Density-matrix bounds for H₂CNS as it twists about C–N, (7e, 6o)

The model geometry is planar Cs, with these bond lengths in Å: C–N 1.27; N–S 1.58; C–H1 1.09; C–H2 1.10. Angles: S–N–C 146°, H1–C–N 119°, H2–C–N 122°. Dihedral: H1–C–N–S 180°. From there the two halves turn rigidly about C–N, until the dihedral H1–C–N–S is θ = 180°, 160°, 140°, 125°, 110°, 100° and 90°. At each point H is the Coulomb Hamiltonian of 7 electrons in the 6 natural orbitals of a doublet CASSCF/cc-pVDZ solution, with 12 inner orbitals kept full. This finite model is defined by its integrals in double precision, and its lower bounds say nothing about the continuum.

Orbitals at 180° (main atomic weights):
1: in-plane π(N–S); N 2p 54%, S 3p 21%
2: σ(C–N); N 2p 40%, C 2p 33%
3: π(C–N); N 2p 52%, C 2p 46%
4: in-plane π*(N–S); S 3p 73%, N 2p 21%
5: π*(C–N); C 2p 52%, N 2p 42%
6: σ*(C–N); C 2p 32%, C 2s 23%, N 2p 22%

E(θ) is H's lowest doublet eigenvalue, in millihartree (mEh) from −490.944 hartree. The correlation energy will mean its depth below Φ, the high-spin determinant of these orbitals with most weight in that state. How do the lower bounds hold up along this path, and what do they prove about its shape?

Energy bounds are rounded outwards (lower ones down, upper ones up). The gaps and percentages that follow come from the printed numbers.

⟨H⟩ is linear in the one- and two-electron density matrices (the moments), so its minimum under conditions that every state obeys is a lower bound, here certified in interval arithmetic. The minimizing moments are called the optimum. With annihilators a, occupations n = a†a and their total N, ⟨B†B⟩ ≥ 0 for any linear combination B of monomials aa (D), a†a† (Q) or a†a (G). For aaa (T1) or a†aa (T2), the three-electron terms cancel in ⟨B†B + BB†⟩ ≥ 0. With S_z = S = 1/2, the sum rules are ⟨X(N↑ − 4)⟩ = ⟨X(N↓ − 3)⟩ = ⟨XS₊⟩ = 0 for X = 1 or a†a.

Full CI gives the trial state Ψ, which is numerically exact, so the gaps below are the lower bounds' own slack.
θ | natural occupations | weight of Φ | correlation energy | E ≤
180° | 2.00 1.98 1.93 1.00 0.07 0.02 | 0.95 | 67.3 | −67.226
160° | 2.00 1.98 1.93 1.00 0.07 0.02 | 0.95 | 67.6 | −64.663
140° | 1.99 1.98 1.93 1.00 0.08 0.02 | 0.95 | 68.5 | −57.829
125° | 1.99 1.98 1.92 1.00 0.08 0.02 | 0.95 | 69.2 | −51.289
110° | 1.99 1.98 1.92 1.00 0.08 0.02 | 0.95 | 69.8 | −45.227
100° | 2.00 1.98 1.92 1.00 0.08 0.02 | 0.95 | 70.1 | −42.452
90° | 2.00 1.98 1.92 1.00 0.08 0.02 | 0.95 | 70.2 | −41.383

Lower bounds, with each gap as a share of the correlation energy:
θ | DQ | DQG | DQG+T1 | DQG+T1+T2
180° | −238.9 (255%) | −69.90 (4.0%) | −68.314 (1.6%) | −67.322 (0.14%)
160° | −237.0 (255%) | −67.41 (4.1%) | −65.770 (1.6%) | −64.762 (0.15%)
140° | −231.4 (253%) | −60.74 (4.2%) | −58.970 (1.7%) | −57.928 (0.14%)
125° | −226.1 (253%) | −54.35 (4.4%) | −52.449 (1.7%) | −51.388 (0.14%)
110° | −221.7 (253%) | −48.40 (4.5%) | −46.406 (1.7%) | −45.324 (0.14%)
100° | −220.2 (254%) | −45.67 (4.6%) | −43.651 (1.7%) | −42.547 (0.14%)
90° | −219.9 (254%) | −44.63 (4.6%) | −42.589 (1.7%) | −41.478 (0.14%)
mean seconds | 0.3 | 0.5 | 0.8 | 6.1

Next is the DQG optimum, uncertified. An eigenvalue is the least value of a condition's mean square over B with coefficients of norm 1 (– if above −10⁻⁵).
θ | DQG gap | largest difference from Ψ's occupations | T1 eigenvalue | T2 eigenvalue | gap closed by T1
180° | 2.674 | 0.0064 | −0.0019 | −0.0031 | 59%
160° | 2.747 | 0.0067 | −0.0020 | −0.0032 | 60%
140° | 2.911 | 0.0072 | −0.0023 | −0.0037 | 61%
125° | 3.061 | 0.0075 | −0.0025 | −0.0040 | 62%
110° | 3.173 | 0.0078 | −0.0028 | −0.0043 | 63%
100° | 3.218 | 0.0078 | −0.0029 | −0.0044 | 63%
90° | 3.247 | 0.0077 | −0.0029 | −0.0044 | 63%

At 180°, Ψ has the leading weights |222100⟩ 0.954, |220120⟩ 0.028, |211111⟩ 0.0094 (digits are occupations of that point's natural orbitals, in order). The DQG optimum violates T2, for example on orbitals 2 [σ(C–N)], 5 [π*(C–N)] and 6 [σ*(C–N)]. Take B₁ = a†₅↑a₅↓a₂↓ and B₂ = a†₆↑a₆↓a₂↓ (braces are anticommutators).
rounded mean of | Ψ | DQG
{B₁†, B₁} = n₂↓(1−n₅↑)n₅↓ + (1−n₂↓)n₅↑(1−n₅↓) = n₅↑ − n₂↓n₅↑ + n₂↓n₅↓ − n₅↑n₅↓ | 0.0071 | 0.0081
{B₂†, B₂} = n₂↓(1−n₆↑)n₆↓ + (1−n₂↓)n₆↑(1−n₆↓) | 0.0012 | 0.0004
{B₁†, B₂} = [n₂↓ + (1−n₂↓)]a†₅↓a†₆↑a₆↓a₅↑ = a†₅↓a†₆↑a₆↓a₅↑ | −0.0025 | −0.0036
In the last column the cross term's size exceeds the Cauchy–Schwarz limit √(0.0081×0.0004) = 0.0018. For B = B₁ + 2B₂, ⟨B†B + BB†⟩ = 0.0081 + 4×0.0004 − 4×0.0036 = −0.0047, against 0.0019 in Ψ. Alone, this 2×2 block gives E ≥ −69.84, closing 2.2% of the gap.

That optimum also violates T1, for example on orbitals 2 [σ(C–N)], 3 [π(C–N)] and 6 [σ*(C–N)]. Take B₁ = a₆↓a₃↓a₂↑ and B₂ = a₆↓a₃↑a₂↓.
rounded mean of | Ψ | DQG
{B₁†, B₁} = n₂↑n₃↓n₆↓ + (1−n₂↑)(1−n₃↓)(1−n₆↓) = 1 − n₂↑ − n₃↓ − n₆↓ + n₂↑n₃↓ + n₂↑n₆↓ + n₃↓n₆↓ | 0.0066 | 0.0065
{B₂†, B₂} = n₂↓n₃↑n₆↓ + (1−n₂↓)(1−n₃↑)(1−n₆↓) | 0.0012 | 0.0002
{B₁†, B₂} = [n₆↓ + (1−n₆↓)]a†₂↑a†₃↓a₃↑a₂↓ = a†₂↑a†₃↓a₃↑a₂↓ | −0.0025 | −0.0030
In the last column the cross term's size exceeds the Cauchy–Schwarz limit √(0.0065×0.0002) = 0.0011. For B = B₁ + 2B₂, ⟨B†B + BB†⟩ = 0.0065 + 4×0.0002 − 4×0.0030 = −0.0047, against 0.0014 in Ψ. Alone, this 2×2 block gives E ≥ −69.87, closing 1.1% of the gap.

At 90°, where the DQG gap is largest in mEh, Ψ has the leading weights |222100⟩ 0.948, |220120⟩ 0.034, |211111⟩ 0.0085. The DQG optimum violates T1, for example on orbitals 3 [π(C–N)] and 5 [π*(C–N)]. For B = a₅↓a₅↑a₃↓, {B†, B} = n₃↓n₅↑n₅↓ + (1−n₃↓)(1−n₅↑)(1−n₅↓) = 1 − n₃↓ − n₅↑ − n₅↓ + n₃↓n₅↑ + n₃↓n₅↓ + n₅↑n₅↓ has the mean 0.0005 in Ψ, but −0.0011 in that optimum. Alone, this inequality gives E ≥ −44.61, closing 0.6% of the gap.

That optimum also violates T2, for example on orbitals 1 [π(C–N, N–S)], 4 [π*(N–S)] and 5 [π*(C–N)]. For B = a†₅↑a₄↓a₁↓, {B†, B} = n₁↓n₄↓(1−n₅↑) + (1−n₁↓)(1−n₄↓)n₅↑ = n₅↑ + n₁↓n₄↓ − n₁↓n₅↑ − n₄↓n₅↑ has the mean 0.0004 in Ψ, but −0.0009 in that optimum. Alone, this inequality gains next to nothing.

One point's lower bound and another's upper bound enclose E(90°) − E(180°), which the trial energies put at 25.843.
conditions | at least | at most | width over that
DQG | −44.63 − (−67.226) = 22.596 | −41.383 − (−69.90) = 28.517 | 23%
DQG+T1 | −42.589 − (−67.226) = 24.637 | −41.383 − (−68.314) = 26.931 | 8.9%
DQG+T1+T2 | −41.478 − (−67.226) = 25.748 | −41.383 − (−67.322) = 25.939 | 0.74%
DQG+T1 proves that 180° is the lowest of these points in this orbital space, whereas DQG cannot rule out 160°.